Testing six moments of three qubits

X, Y, Z are Pauli matrices. Does any state have these means?
  (a) ⟨X₂⟩ = −0.6, ⟨X₁X₂⟩ = 0.1, ⟨Y₁Y₂⟩ = 0, ⟨Y₁Y₃⟩ = 0.4, ⟨Z₁Z₂⟩ = 0.8, ⟨X₁Y₂Y₃⟩ = −0.8
  (b) ⟨X₂⟩ = −0.1, ⟨X₁X₂⟩ = 0.5, ⟨Y₁Y₂⟩ = −0.1, ⟨Y₁Y₃⟩ = 0.9, ⟨Z₁Z₂⟩ = −0.1, ⟨X₁Y₂Y₃⟩ = −0.3
  (c) ⟨X₂⟩ = 0.4, ⟨X₁X₂⟩ = 0.7, ⟨Y₁Y₂⟩ = −0.5, ⟨Y₁Y₃⟩ = −0.3, ⟨Z₁Z₂⟩ = 0.7, ⟨X₁Y₂Y₃⟩ = −0.9
  (d) ⟨X₂⟩ = 0.2, ⟨X₁X₂⟩ = −0.2, ⟨Y₁Y₂⟩ = 0, ⟨Y₁Y₃⟩ = 0.4, ⟨Z₁Z₂⟩ = −0.4, ⟨X₁Y₂Y₃⟩ = −1

(a) For A = x₁ + x₂·X₁X₂ + x₃·Z₁Z₂ + x₄·iZ₁Y₂ + x₅·Y₁Y₃ with real x, every state has ⟨A†A⟩ = xᵀMx ≥ 0. Here Mᵢⱼ is the real part of ⟨Oᵢ†Oⱼ⟩, for the operators O in A:
  M₁₁ = 1; M₁₂ = ⟨X₁X₂⟩; M₁₃ = ⟨Z₁Z₂⟩; M₁₄ = 0; M₁₅ = ⟨Y₁Y₃⟩
  M₂₂ = 1; M₂₃ = −⟨Y₁Y₂⟩; M₂₄ = 0; M₂₅ = 0
  M₃₃ = 1; M₃₄ = ⟨X₂⟩; M₃₅ = 0
  M₄₄ = 1; M₄₅ = −⟨X₁Y₂Y₃⟩
  M₅₅ = 1
With the given numbers, M = [[1, 0.1, 0.8, 0, 0.4], [0.1, 1, 0, 0, 0], [0.8, 0, 1, −0.6, 0], [0, 0, −0.6, 1, 0.8], [0.4, 0, 0, 0.8, 1]]. No principal 2 × 2 minor is negative. Completing squares,
  10xᵀMx = (1/10)(x₁ + 10x₂)² + (2/5)(4x₁ + 5x₃ − 3x₄)² + (2/5)(3x₁ + 4x₄ + 5x₅)² − (1/10)(x₁ + 20x₅)² + 40x₅².

The squared forms are independent, so a negative coefficient makes xᵀMx negative for some x, and no state has these means. For example, A = 1 − 2Z₁Z₂ − 2iZ₁Y₂ + Y₁Y₃ demands 10 − 4⟨Z₁Z₂⟩ + 2⟨Y₁Y₃⟩ + 8⟨X₂⟩ + 4⟨X₁Y₂Y₃⟩ ≥ 0, but 10 − 4·0.8 + 2·0.4 + 8·(−0.6) + 4·(−0.8) = −0.4.

(b) With the given numbers, M = [[1, 0.5, −0.1, 0, 0.9], [0.5, 1, 0.1, 0, 0], [−0.1, 0.1, 1, −0.1, 0], [0, 0, −0.1, 1, 0.3], [0.9, 0, 0, 0.3, 1]]. Completing squares,
  10xᵀMx = (1/10)(5x₁ + 10x₂ + x₃)² + (3/10)(5x₁ − x₃ + 6x₅)² + (1/10)(−x₃ + 10x₄ + 3x₅)² + (1/950)(95x₃ + 21x₅)² − (1028/475)x₅².

No state has these means: A = 2 − X₁X₂ + iZ₁Y₂ − 2Y₁Y₃ demands 10 − 4⟨X₁X₂⟩ − 8⟨Y₁Y₃⟩ + 4⟨X₁Y₂Y₃⟩ ≥ 0, but 10 − 4·0.5 − 8·0.9 + 4·(−0.3) = −0.4.

(c) With the given numbers, M = [[1, 0.7, 0.7, 0, −0.3], [0.7, 1, 0.5, 0, 0], [0.7, 0.5, 1, 0.4, 0], [0, 0, 0.4, 1, 0.9], [−0.3, 0, 0, 0.9, 1]]. Completing squares,
  10xᵀMx = (1/10)(7x₁ + 10x₂ + 5x₃)² + (1/10)(4x₃ + 10x₄ + 9x₅)² + (1/190)(−30x₁ − 36x₃ + 19x₅)² + (1/13110)(69x₁ − 415x₃)² − (970/69)x₃².

No state has these means: A = 1 − X₁X₂ + Z₁Z₂ − 3iZ₁Y₂ + 3Y₁Y₃ demands 21 − 2⟨X₁X₂⟩ + 2⟨Z₁Z₂⟩ + 6⟨Y₁Y₃⟩ + 2⟨Y₁Y₂⟩ − 6⟨X₂⟩ + 18⟨X₁Y₂Y₃⟩ ≥ 0, but 21 − 2·0.7 + 2·0.7 + 6·(−0.3) + 2·(−0.5) − 6·0.4 + 18·(−0.9) = −0.4.

(d) With the given numbers, M = [[1, −0.2, −0.4, 0, 0.4], [−0.2, 1, 0, 0, 0], [−0.4, 0, 1, 0.2, 0], [0, 0, 0.2, 1, 1], [0.4, 0, 0, 1, 1]]. Completing squares,
  5xᵀMx = (1/5)(−x₁ + 5x₂)² + (1/5)(−2x₁ + 5x₃ + x₄)² + (1/5)(2x₁ + 5x₄ + 5x₅)² + (4/5)(2x₁ − x₄)² − x₄².

No state has these means: A = 1 + 2iZ₁Y₂ − 2Y₁Y₃ demands 9 − 4⟨Y₁Y₃⟩ + 8⟨X₁Y₂Y₃⟩ ≥ 0, but 9 − 4·0.4 + 8·(−1) = −0.6.